A moment hierarchy for spins 1/2 on a trivalent cage of 4 triangles and 8 hexagons

All 20 sites have spin s = 1/2. H = Σ J Sᵢ·Sⱼ over 30 bonds:
J = 1 on the path 1–2–…–20, 1–3, 1–10, 2–7, 4–12, 5–19, 6–16, 8–14, 9–11, 13–20, 15–17, 18–20
It has 1,048,576 states and 8 site symmetries. Enclose its ground-state energy E₀.

Bounds are rounded outwards (lower ones down, upper ones up). Gaps and percentages come from the printed bounds.

Luttinger–Tisza. As a matrix, J + diag(μ) ⪰ 0 for μ = 1.82 on {1,10,17,18}, 2.07 on {2,3,9,11,15,16,19,20} and 2.95 on {4…8,12,13,14}. Then H + ½Σ μSᵢ² is a sum of squares, and E₀ ≥ −½Σ μ s(s+1) = −½(4×1.82×0.75 + 8×2.07×0.75 + 8×2.95×0.75) ≥ −17.7900. With s² instead, unentangled states have ⟨H⟩ ≥ −5.9300.

Or split H into solvable pieces and their symmetry images, and add up the minima. S(A) sums the spins on the sites A:
  0.5 S₁·S(2,3,10) ≥ −0.5×(1/2)×(3/2 + 1) = −0.625; likewise S₁₀·S(1,9,11), S₁₇·S(15,16,18) and S₁₈·S(17,19,20)
  0.5 S₂·S(1,3,7) ≥ −0.5×(1/2)×(3/2 + 1) = −0.625 [8 images]
  0.5 S₄·S(3,5,12) ≥ −0.5×(1/2)×(3/2 + 1) = −0.625 [8 images]
Pairs in several pieces get their full J: 2×0.5 = 1 on 1–2, 1–10, 2–3, 2–7, 4–5, 4–12 (and pairs equivalent by symmetry). So E₀ ≥ −4×0.625 − 8×0.625 − 8×0.625 = −12.5. Luttinger–Tisza's optimum would make 0.5 S₄·S(3,5,12) ≈ −1.10, below its minimum.

Singlets on 1–10, 2–3, 4–12, 5–19, 6–16, 7–8, 9–11, 13–20, 14–15, 17–18 give E₀ ≤ −10×0.75 = −7.5.

Matrix-product states of spin 0 keeping 10, 30, 100 and 223 multiplets (2 s) certify E₀ ≤ −9.8641, −9.8949, −9.8960 and −9.8960. From below, minimize ⟨H⟩ over moments that obey ⟨O†O⟩ ≥ 0 for O in a growing span of operators, and two commutator conditions that any ground state meets. Quadratics are Sᵢ·Sⱼ, Sᵢ×Sⱼ and the symmetric traceless tensors SᵢᵃSⱼᵇ. Gaps are relative to the best trial energy, −9.8960:
  the identity and the 20 spins, which is Luttinger–Tisza with the best μ (30 moments, <0.1 s): E₀ ≥ −17.7403, gap 79%
  + quadratics on the 30 bonds (204 moments, 0.1 s): E₀ ≥ −10.5897, gap 7.0%
  + quadratics on 78 pairs within distance 2 (899 moments, 1 s): E₀ ≥ −10.3995, gap 5.1%
  + quadratics on all 190 pairs (1928 moments, 12 s): E₀ ≥ −10.1350, gap 2.4%
  + ⟨[H, Sᵢ·Sⱼ×Sₖ]⟩ = 0 (1928 moments, 11 s): E₀ ≥ −10.1168, gap 2.2%
  + ⟨[O†, [H, O]]⟩ ≥ 0 (1928 moments, 36 s): E₀ ≥ −10.0701, gap 1.8%
  + Sᵢ(Sⱼ·Sₖ) and Sᵢ·Sⱼ×Sₖ on connected sites (3723 moments, 70 s): E₀ ≥ −9.9503, gap 0.55%
So −0.49752 ≤ E₀/20 ≤ −0.49480. Entanglement gains at least −5.93 + 9.896 = 3.966, and the enclosure's width, 0.0543, is 1.4% of that.

The quadratics gain 7.6053 in reaching −10.1350. That bound falls to −10.2697 (2% of the gain lost) without Sᵢ·Sⱼ, falls to −10.2243 (1% of the gain lost) without Sᵢ×Sⱼ and falls to −10.1610 (under 1% of the gain lost) without the tensors.

Uncertified mean ⟨Sᵢ·Sⱼ⟩ in the last relaxation (trial state in brackets), for 62 of the 190 pairs:
  distance 1: −0.137 (−0.140) on 8 pairs like 1–2, −0.625 (−0.624) on 2 pairs like 1–10, −0.319 (−0.307) on 4 pairs like 2–3, −0.471 (−0.475) on 8 pairs like 2–7, −0.308 (−0.298) on 4 pairs like 4–5, −0.331 (−0.328) on 4 pairs like 4–12
  distance 2: 0.066 (0.068) on 8 pairs like 1–4
  distance 3: −0.013 (−0.015) on 8 pairs like 1–5
  distance 4: 0.012 (0.014) on 8 pairs like 1–13
  distance 5: −0.016 (−0.017) on 8 pairs like 1–15
The pieces' gap of 26% arises as the trial state's unrounded correlations give 0.5 S₁·S(2,3,10) ≈ −0.45 against −0.625, 0.5 S₂·S(1,3,7) ≈ −0.46 against −0.625 and 0.5 S₄·S(3,5,12) ≈ −0.55 against −0.625.

With ⟨H⟩ at most the trial energy, quadratics and commutators certify that in any ground state ⟨Sᵢ·Sⱼ⟩, averaged over the 8 pairs like 1–2, is in [−0.293, −0.057], out of [−0.75, 0.25]. Likewise S(S+1) ≤ 1.8, so the total spin is 0.